Jaynes–Cummings–Hubbard model on the honeycomb lattice at filling 1

Each site of the infinite honeycomb lattice holds any number of photons a, and one two-level atom with lowering operator σ, so that n = a†a + σ†σ counts excitations. A site has 3 neighbours.
H = −Σ_⟨ij⟩ K_ij + Σ u_i, with K_ij = a_i†a_j + h.c. and u = 10σ†σ − 20(a†σ + σ†a).
Bound e, the lowest energy per site at mean density ⟨n⟩ = 1.

Bounds and percentage ranges are rounded outwards (lower ends down, upper ends up), and the tail's coefficients down. Gaps and other percentages come from the printed numbers.

Anderson's bound writes H as a sum of overlapping cluster Hamiltonians h, each at least its lowest level. A chemical potential handles the density: replacing u by v = u + 12n shifts e by 12. Each h conserves N = Σ n, so small N can be diagonalized (levels at or near the minimum are rounded down, to certified floors). For the tail of large N, h is bounded by a sum of one-site floors, since ±K_ij ≤ n_i + n_j, and a tangent to the lower polariton, 5 − √(25 + 400n), gives u ≥ −2601/244 − (400/61)n.
A bond has h = −K₁₂ + (1/3)(v₁ + v₂). On |σ, σ⟩, |a, σ⟩, |a, a⟩, |aσ, 0⟩, |a², 0⟩ (symmetrized) it is [44/3, −(20/3)√2, 0, 0, 0; −(20/3)√2, 34/3, −(20/3)√2, −1, 0; 0, −(20/3)√2, 8, 0, −2; 0, −1, 0, 34/3, −(20/3)√2; 0, 0, −2, −(20/3)√2, 8]. For N = 0…5 the lowest levels are 0, −1.843, −3.0444, −3.012, −2.525, −1.743. For whole n the floor is (149/183)n − 867/244 ≥ 0.7n − 867/244 on each end, so h ≥ 0.7N − 867/122, which is at least −2.9066 from N = 6 on. So e ≥ −12 + 3/2 × (−3.0444) ≥ −16.567.

For the star of bonds around a site, let h be 0.65u + 8.77n at the centre, plus the mean of 0.35u + 5.37n − 1.5K over its 3 neighbours. For N = 0…7 the lowest levels are 0, −1.594, −1.918, −2.096, −2.1137, −1.801, −1.337, −0.768, and none is below −0.119 from there to N = 16. For whole n the floor is 3.0077n − 6.9289 ≥ 0.51n − 6.9289 on the centre and 0.52497n − 1.2437 ≥ 0.51n − 1.2437 on each of 3 tips, so h ≥ 0.51N − 10.66, which is at least −1.99 from N = 17 on. The stars add up to H with u replaced by u + 14.14n, so e ≥ −14.14 − 2.1137 ≥ −16.254.

Trial states bound e from above. The best Gutzwiller product of one-site states that was found has probabilities P(0), P(1), … ≈ 0.132, 0.742, 0.119, 0.007, <0.001, … with |⟨a⟩| = 0.67 and |⟨σ⟩| = 0.35. From its unrounded amplitudes, on-site energy −14.598 and hopping −1.347 give e ≤ −15.945. Products of clusters of 2 sites, holding 1/3 of the bonds, give −15.977. Those of 3 sites, holding 4/9 of the bonds, give −15.989.

In the table, a cluster's bonds first have equal weights within a class, each with its share of its ends. Then each u, n and bond gets its own weight. The chemical potential is optimized for every entry. Sectors up to the listed N are certified one by one, on symmetric states, which hold the lowest level by Perron–Frobenius. Gaps from the reweighted bounds to −15.989 are relative to T = 1.32, the size of the hopping energy in the cluster product.
clusters | sites | N ≤ | states in the largest sector | e ≥ (equal) | e ≥ (reweighted) | gap | seconds
bonds | 2 | 18 | 37 | −16.567 | −16.567 | 44% | 0.05
pairs of adjacent bonds | 3 | 12 | 301 | −16.382 | −16.359 | 28% | 0.5
stars | 4 | 15 | 1746 | −16.277 | −16.254 | 20% | 0.9

Once averaged over the lattice's symmetries, a state has the same ⟨n⟩, ⟨u⟩ and ⟨K⟩ throughout each class, and reweighting exploits that. The optimum of the equally weighted stars has these uncertified averages:
part | averages | its best share of the class's u or K
α: 1 site of degree 3 | ⟨n⟩ = 1.00, ⟨u⟩ = −14.77 | 0.65
β: 3 sites of degree 1 | ⟨n⟩ = 1.00, ⟨u⟩ = −15.04 | 0.35
3 bonds α–β | ⟨K⟩ = 0.92 | 1.00
After reweighting, ⟨u⟩ = −14.86 on sites and ⟨K⟩ = 0.93 on bonds. Leaving the weights of n or of u unoptimized gives −16.271 or −16.277. With all weights free, also making equivalent sites agree on every P(n) up to n = 4 gives −16.252. At the reweighted optimum (−16.254) the 4-site cluster has N = 4 (other N have weight under 0.01), and P(n) ≈ 0.099, 0.805, 0.093, 0.003, <0.001, … on a site of degree 3, against 0.123, 0.760, 0.112, 0.005, <0.001, … in the cluster product. Thus −16.252 ≤ e ≤ −15.989, and the Gutzwiller bound is too high by 3.3% to 24% of T.

With the hopping scaled by s, using reweighted stars:
s | e ≥ | Gutzwiller e ≤
1/4 | −15.645 (limited by the tail) | −15.615
1/2 | −15.748 (limited by the tail) | −15.615
3/4 | −15.950 | −15.675
5/4 | −16.638 | −16.324
3/2 | −17.078 | −16.764
2 | −18.057 | −17.746
As e is concave in s, the true hopping energy at s = 1 is at least (−18.057 + 15.989)/1 = −2.068 and at most (−15.989 + 15.748)/0.5 = −0.482.